An exciton in a square quantum well in a magnetic field

An electron and a hole with m_h/m_e = 4 lie between hard walls at z = 0 and 0.5. With p their relative momentum in the plane and r their distance, H = ½(p + A)² − 0.4∂²/∂z_e² − 0.1∂²/∂z_h² − 1/r, and A = 2.5(−y, x), in effective atomic units. In the continuum, enclose E, the lowest level with L_z = 0 that is even about the midplane, measured from 2π² + 2.5.

Bounds are rounded outwards (lower ones down, upper ones up), with the costs Δ rounded down, and θ and the lowest K up. Percentages come from the printed bounds, and the one after “at most” is rounded up.

With ρ the distance in the plane, 1/r ≤ 1/ρ, and dropping the diamagnetic term gives the two-dimensional level n = 1/2, E ≥ −2 − 2.5, the last term being B(L_z − 1)/2.

Subband n is sin(nπz/0.5). The next six pairs of electron and hole subbands of even parity, (1, 3), (2, 2), (1, 5), (2, 4), (3, 1) and (3, 3), cost 8/5, 3, 24/5, 27/5, 32/5 and 8 times 2π² more than the lowest, or at least Δ = 31.5, 59.2, 94.7, 106, 126 and 157. Hydrogen's ground state and the diamagnetic inequality give ⟨1/r⟩ ≤ √(2⟨K⟩) for the whole kinetic energy K. The ratio of that bound to K's excess over the threshold falls as K grows. So in the higher subbands it is greatest at their lowest K, about 53.9, where it's √107.8/31.5 ≤ θ = 0.33. So 0.67Δ is left after the attraction. Let V(ρ) be the elements of 1/r from the lowest subband, with V₁ the diagonal one. Keeping that subband alone, the planar well of depth V₁ bounds E from above. Completing a square with each higher subband's remaining cost gives the deeper well W = V₁ + ΣV²/(0.67Δ), which bounds it from below. The table shows three of the V. Its W sums five, unrounded, and charges the rest of the variance to the sixth Δ.
ρ | 1/ρ | V₁ | V to (1, 3) | V to (2, 2) | V to (1, 5) | variance of 1/r | W | 0.92/ρ − 0.22 + 3.125ρ²
0.02 | 50.0 | 16.0 | −3.3 | 6.4 | −0.069 | 160 | 18.7 | 45.8
0.03 | 33.3 | 13.7 | −2.6 | 4.9 | −0.067 | 78 | 15.1 | 30.4
0.05 | 20.0 | 10.8 | −1.7 | 3.2 | −0.063 | 27 | 11.4 | 18.2
0.08 | 12.5 | 8.34 | −1.1 | 2.0 | −0.055 | 8.2 | 8.53 | 11.3
0.1 | 10.0 | 7.26 | −0.80 | 1.5 | −0.050 | 4.3 | 7.36 | 9.01
0.2 | 5.00 | 4.37 | −0.26 | 0.46 | −0.027 | 0.37 | 4.38 | 4.51
0.3 | 3.33 | 3.10 | −0.11 | 0.19 | −0.014 | 0.063 | 3.10 | 3.13
0.5 | 2.00 | 1.94 | −0.031 | 0.053 | −0.0049 | 0.0049 | 1.94 | 2.40
0.7 | 1.43 | 1.41 | −0.012 | 0.021 | −0.0021 | 7.7e-4 | 1.41 | 2.63
1 | 1.00 | 0.992 | −0.0045 | 0.0077 | −7.9e-4 | 1.0e-4 | 0.992 | 3.83
The last column is proved to exceed W, so E ≥ −2.5 + 0.22 − 0.92²/(2·0.5²) ≥ −3.98. The mean squared separation along z is 0.25·(1/6 − 1/π²) ≈ 0.01634, so far out V₁ ≈ 1/ρ − 0.00817/ρ³.

Fine staircases put V₁'s level between −2.7127 and −2.7052, so E ≤ −2.7052. All the V² add up to the variance of 1/r in the lowest subband, so W's sum can stop after a few terms, with the remainder charged to the next Δ:
terms | next Δ | lower | gap/binding | seconds
0 | 31.5 | −2.8338 | 4.8% | 0.4
1 | 59.2 | −2.7799 | 2.8% | 0.4
2 | 94.7 | −2.7642 | 2.2% | 0.4
3 | 106 | −2.7615 | 2.1% | 0.4
5 | 157 | −2.7548 | 1.8% | 0.4
So one subband misses at most 1.9% of the binding energy, which is taken at the upper bound. The staircases' own error is 15% of the last gap.

The one-subband state has ⟨ρ⟩ ≈ 0.440 and ⟨V₁⟩ ≈ 3.05, and ⟨V²⟩/Δ is 0.19/31.5 ≈ 0.0060 for (1, 3), 0.66/59.2 ≈ 0.011 for (2, 2), 4.4e-4/94.7 ≈ 4.6e-6 for (1, 5), 0.066/106 ≈ 6.2e-4 for (2, 4) and 0.19/126 ≈ 0.0015 for (3, 1) (uncertified).

Scaling the width, with each E measured from its own subband:
width | θ | lower | upper | gap/binding
0.15 | 0.097 | −3.27614 | −3.26861 | 0.23%
0.3 | 0.2 | −3.0015 | −2.9811 | 0.68%
0.4 | 0.27 | −2.8652 | −2.8322 | 1.2%
0.5 | 0.33 | −2.7548 | −2.7052 | 1.8%
0.6 | 0.4 | −2.6667 | −2.5946 | 2.8%